Frustrating spins 1/2 on an 11-site fragment of the triangular lattice

All 11 sites have spin s = 1/2. H = Σ J Sᵢ·Sⱼ over 18 bonds:
J = 1 on 1–4, 2–4, 2–5, 3–5, 4–6, 5–6, 6–7, 6–8, 7–9, 7–10, 8–10, 8–11
J = x on 1–2, 2–3, 4–5, 7–8, 9–10, 10–11
As x rises from 0, bound the first point x* at which the ground state's total spin changes.

Bounds are rounded outwards (lower ones down, upper ones up), and the intercepts and slopes of the states' lines are rounded up. Percentages come from the printed bounds.

Write H = A + xB. For x ≤ 0, Lieb–Mattis applies to the sublattices {1,2,3,6,9,10,11} and {4,5,7,8}, of spins 7×1/2 = 7/2 and 4×1/2 = 2, so S = 3/2. Let E be the lowest energy with S = 3/2, and F that of the other 5 sectors. Certified diagonalization (<0.1 s) gives, at x = 0:
S | multiplets | energy ≥ | slope ⟨B⟩ ≤
1/2 | 132 | −4.501 | 1.242
3/2 | 165 | −4.744 | 1.269
5/2 | 110 | −3.491 | 1.277
7/2 | 44 | −1.895 | 1.341
9/2 | 10 | 0.066 | 1.480
The one sector left out has energy ≥ 2.999.

Split B into solvable pieces, with S(…) summing spins:
  S₂·S(1,3) ≥ −(1/2)×(1 + 1) = −1; likewise S₁₀·S(9,11)
  S₄·S₅ ≥ −(1/2)×(1/2 + 1) = −0.75; likewise S₇·S₈
So B ≥ −2×1 − 2×0.75 = −3.5. By Weyl, F ≥ −4.501 − 3.5x while E's state at x = 0 gives E ≤ −4.743 + 1.269x, so x* ≥ 0.242/4.769 ≥ 0.0507.

E and F are concave, so they lie above their chords and below their states' lines ⟨A⟩ + x⟨B⟩. The spin holds while one of E's lines is under F's chords, and has changed once one of F's lines is under E's chords. A coarse scan first finds the spin changed at x = 1, so start there.
x = 1: E ≥ −3.899 with line −2.566 − 1.332x, and F ≥ −4.316 (S = 1/2) with line −2.327 − 1.988x.
  −4.743 + 1.269x minus F's chord is −0.242 at 0 and 0.842 at 1, so x* ≥ 1×0.242/1.084 ≥ 0.22.
  −2.327 − 1.988x minus E's chord is 2.417 at 0 and −0.416 at 1, so x* ≤ 1×2.417/2.833 ≤ 0.86.
x = 0.5: E ≥ −4.152 with line −4.688 + 1.074x, and F ≥ −3.99 (S = 1/2) with line −4.179 + 0.38x.
  [0, 0.5] is safe: at worst, at 0.5, −4.151 < −3.990.
  −4.688 + 1.074x minus F's chord is −0.161 at 0.5 and 0.702 at 1, so x* ≥ 0.5 + 0.5×0.161/0.863 ≥ 0.59.
  −2.327 − 1.988x minus E's chord is 0.831 at 0.5 and −0.416 at 1, so x* ≤ 0.5 + 0.5×0.831/1.247 ≤ 0.84.
x = 0.7: E ≥ −3.95 with line −4.6 + 0.931x, and F ≥ −3.946 (S = 1/2) with line −3.966 + 0.03x.
  [0.5, 0.7] is safe: at worst, at 0.7, −3.948 < −3.946.
  −4.6 + 0.931x minus F's chord is −0.0023 at 0.7 and 0.647 at 1, so x* ≥ 0.7 + 0.3×0.0023/0.6493 ≥ 0.701.
  −3.966 + 0.03x minus E's chord is 0.005 at 0.7 and −0.037 at 1, so x* ≤ 0.7 + 0.3×0.005/0.042 ≤ 0.736.
x = 0.75: E ≥ −3.905 with line −4.567 + 0.884x, and F ≥ −3.948 (S = 1/2) with line −3.872 − 0.1x.
  −4.567 + 0.884x minus F's chord is −0.0022 at 0.7 and 0.044 at 0.75, so x* ≥ 0.7 + 0.05×0.0022/0.0462 ≥ 0.7023.
  −3.966 + 0.03x minus E's chord is 0.005 at 0.7 and −0.0385 at 0.75, so x* ≤ 0.7 + 0.05×0.005/0.0435 ≤ 0.7058.
x = 0.705: E ≥ −3.9453 with line −4.5978 + 0.9258x, and F ≥ −3.9457 (S = 1/2) with line −3.9584 + 0.0182x.
  −4.5978 + 0.9258x minus F's chord is −0.00374 at 0.7 and 0.000589 at 0.705, so x* ≥ 0.7 + 0.005×0.00374/0.004329 ≥ 0.7043.
  −3.9584 + 0.0182x minus E's chord is 0.00434 at 0.7 and −0.000269 at 0.705, so x* ≤ 0.7 + 0.005×0.00434/0.004609 ≤ 0.7048.

So 0.7043 ≤ x* ≤ 0.7048. The width is 0.071% of the lower end, and Weyl's bound reached 7.2% of that end. Classical spins start to cant near 0.500. Further diagonalization finds a ground state with S = 1/2 at x = 0.707, 1, 1.5, 2, 3, 5 and 10.